Error bounds on the B–N spin correlation in BN⁻

BN⁻ has a bond of 1.27 Å, with z pointing from B to N. Ĥ is the Coulomb Hamiltonian of 9 electrons (4 more are frozen) in 8 orbitals: 3σ² 4σ² 1π⁴ 5σ¹ of Hartree–Fock (ROHF) in aug-cc-pVDZ, and the 3 virtual combinations closest to the STO-3G space. Its rounded integrals define a finite-basis problem, not the continuum one. Energies are in mEh, with totals counted from E(ROHF) = −79.044 Eh. The spin-averaged Fock levels are 3σ −777 (67% on N), 4σ −232 (87% on N), 1π −121 (62% on N), 5σ 34 (95% on B), 2π 597 (63% on B) and 6σ 1241 (60% on B). Percentages are uncertified weights of orbitals on atoms and, below, of vectors in excitations i → a of the ROHF determinant (only the largest are listed).

ψ is the lowest of 616 ²A₁ states (in C₂v), and A is the B–N spin correlation, the scalar product of the valence spins on the two atoms. Operators are projected on these states. Atomic orbitals are the valence STO-3G functions, projected on the active orbitals and Löwdin-orthogonalized. Enclose ⟨A⟩ in ψ from the means E, a and standard deviations σ, Δ of Ĥ, A in trial states φ: configuration interaction truncated by excitation rank. A sharp floor under the second level may be used. Bounds are rounded outwards. Widths are taken from the printed bounds; other table entries, intermediate steps and diagnostics use unrounded values.

As an exception, ratios quoted in the text come from the printed numbers. Bounds on sin θ are rounded up, and the worst-case cos θ down.

On the ²A₁ states, verified factorizations give A₋ = −4.5 ≤ A ≤ A₊ = 0. The determinant's Δ² = 1.08² is 35% 1π² → 2π², 23% 3σ 1π → 2π 6σ and 15% 1π → 2π, and its σ² = 416² is 38% 1π² → 2π², 21% 3σ 1π → 2π 6σ and 13% 4σ 1π → 2π 6σ. The second ²A₁ level (83% 4σ → 5σ), rounded down, is β = 32. A verified Cholesky factorization of Ĥ − β plus a rank-one term proves that only ψ lies below it (this step needs the whole matrix, and is not timed below).

Write ψ = φ cos θ + χ sin θ, with χ ⊥ φ. Any admixture of levels above β adds to the spread of φ's energy, so (Temple, Eckart) tan θ ≤ σ/(β − E), which for CISD is 144.4/(32 + 97.3): at worst, sin θ = 0.7450 and cos θ = 0.6670. If B ⪰ 0 has mean b in φ, Cauchy–Schwarz gives ⟨B⟩ ≥ ⟨ψ|B|φ⟩²/b ≥ (b cos θ − Δ sin θ)²/b for a positive bracket (Weinhold). Here a = −1.388 and Δ = 1.231. For B = A + 4.5 the bracket is 3.112×0.6670 − 1.231×0.7450 = 1.159, so ⟨A⟩ ≥ −4.5 + 1.159²/3.112 ≈ −4.07. For B = 0 − A the bracket is 1.388×0.6670 − 1.231×0.7450 = 0.009, which adds next to nothing to A₊.

The same steps for each trial state, with the milliseconds taken to find it, give:
φ | dimension | ms | E | σ | a | Δ | sin θ ≤ | lower | upper
ROHF | 1 | <0.1 | 0.0 | 416 | −1.048 | 1.08 | 0.998 | A₋ | A₊
CIS | 12 | 0.4 | −4.7 | 414 | −1.124 | 1.12 | 0.997 | A₋ | A₊
CISD | 79 | 0.8 | −97.3 | 144 | −1.388 | 1.23 | 0.745 | −4.07 | A₊
CISDT | 258 | 5 | −99.4 | 122 | −1.398 | 1.24 | 0.682 | −3.85 | −0.02
CISDTQ | 478 | 20 | −104.4 | 34.8 | −1.421 | 1.26 | 0.248 | −2.19 | −0.79
CISDTQ5 | 588 | 34 | −104.7 | 13.4 | −1.421 | 1.26 | 0.0976 | −1.70 | −1.17
CISDTQ56 | 614 | 41 | −104.8 | 2.42 | −1.422 | 1.26 | 0.0178 | −1.468 | −1.376

The ROHF value, −1.0479, is first excluded by CISDTQ5, and CISDTQ56 proves that correlation in this space lowers ⟨A⟩ by 0.328 to 0.421. ⟨A⟩ is negative, as CISDT is the first to prove. The width at CISDTQ56 is 25% of 0.374, the distance from ROHF's −1.048 to the uncertified true −1.422.

Diagonalization (uncertified) gives E₀ = −104.76 and ⟨A⟩ = −1.4217, and locates the slack. For some of the trial states, the table compares the bound on sin θ that an exact E₀ would allow with the true value, and then shows what the error χ is made of and how much it changes ⟨A⟩:
φ | E − E₀ | Eckart's √((E − E₀)/(β − E₀)) | true sin θ | χ | unsigned cosine of χ and (A − a)φ | linear term, sin 2θ ⟨χ, Aφ⟩ | ⟨A⟩ − a
CISD | 7.5 | 0.24 | 0.061 | 55% quadruples | 0.22 | −0.034 | −0.034
CISDT | 5.4 | 0.20 | 0.051 | 80% quadruples | 0.19 | −0.025 | −0.024
CISDTQ | 0.33 | 0.049 | 0.010 | 79% 5-fold excitations | 0.024 | −0.00063 | −0.00059
CISDTQ5 | 0.043 | 0.018 | 0.0033 | 95% 6-fold excitations | 0.043 | −0.00035 | −0.00035
CISDTQ56 | 0.0011 | 0.0029 | 0.00046 | 96% 7-fold excitations | 0.00031 | −3.6×10⁻⁷ | −3.2×10⁻⁷

At CISDT, the bound on sin θ is 13 times the truth: it allows for an error only 137 above E₀, while the root-mean-square excitation is 2400. For CISDT, (A − a)φ is 73% doubles and χ mainly quadruples, and taking the two as parallel overstates the linear term 5.3-fold.

With CISDTQ56's sin θ ≤ 0.0178, other observables are bounded too:
observable | range | ROHF | a | Δ | lower | upper
kinetic energy, ½Σp² over the 9 active electrons (in Eh) | [9.7, 22.1] | 12.84 | 12.95 | 1.60 | 12.89 | 13.02
dipole moment μ_z, Σqz over all charges q, about the centre of nuclear charge (in D) | [−17.7, 33] | −2.01 | −1.30 | 5.03 | −1.49 | −1.11

Varying B–N, with new orbitals, CISDTQ56 gives:
B–N | β − E | σ | sin θ ≤ | range | a | Δ | lower | upper
1.10 Å | 132 | 1.16 | 0.00881 | [−4.5, 0] | −1.398 | 1.26 | −1.421 | −1.375
1.27 Å | 137 | 2.42 | 0.0178 | [−4.5, 0] | −1.422 | 1.26 | −1.468 | −1.376
1.50 Å | 128 | 4.12 | 0.0322 | [−4.5, 0] | −1.39 | 1.25 | −1.48 | −1.31
1.70 Å | 103 | 4.04 | 0.0392 | [−4.5, 0] | −1.20 | 1.14 | −1.30 | −1.11
2.00 Å | 93 | 2.00 | 0.0216 | [−4.5, 0] | −0.991 | 0.979 | −1.035 | −0.948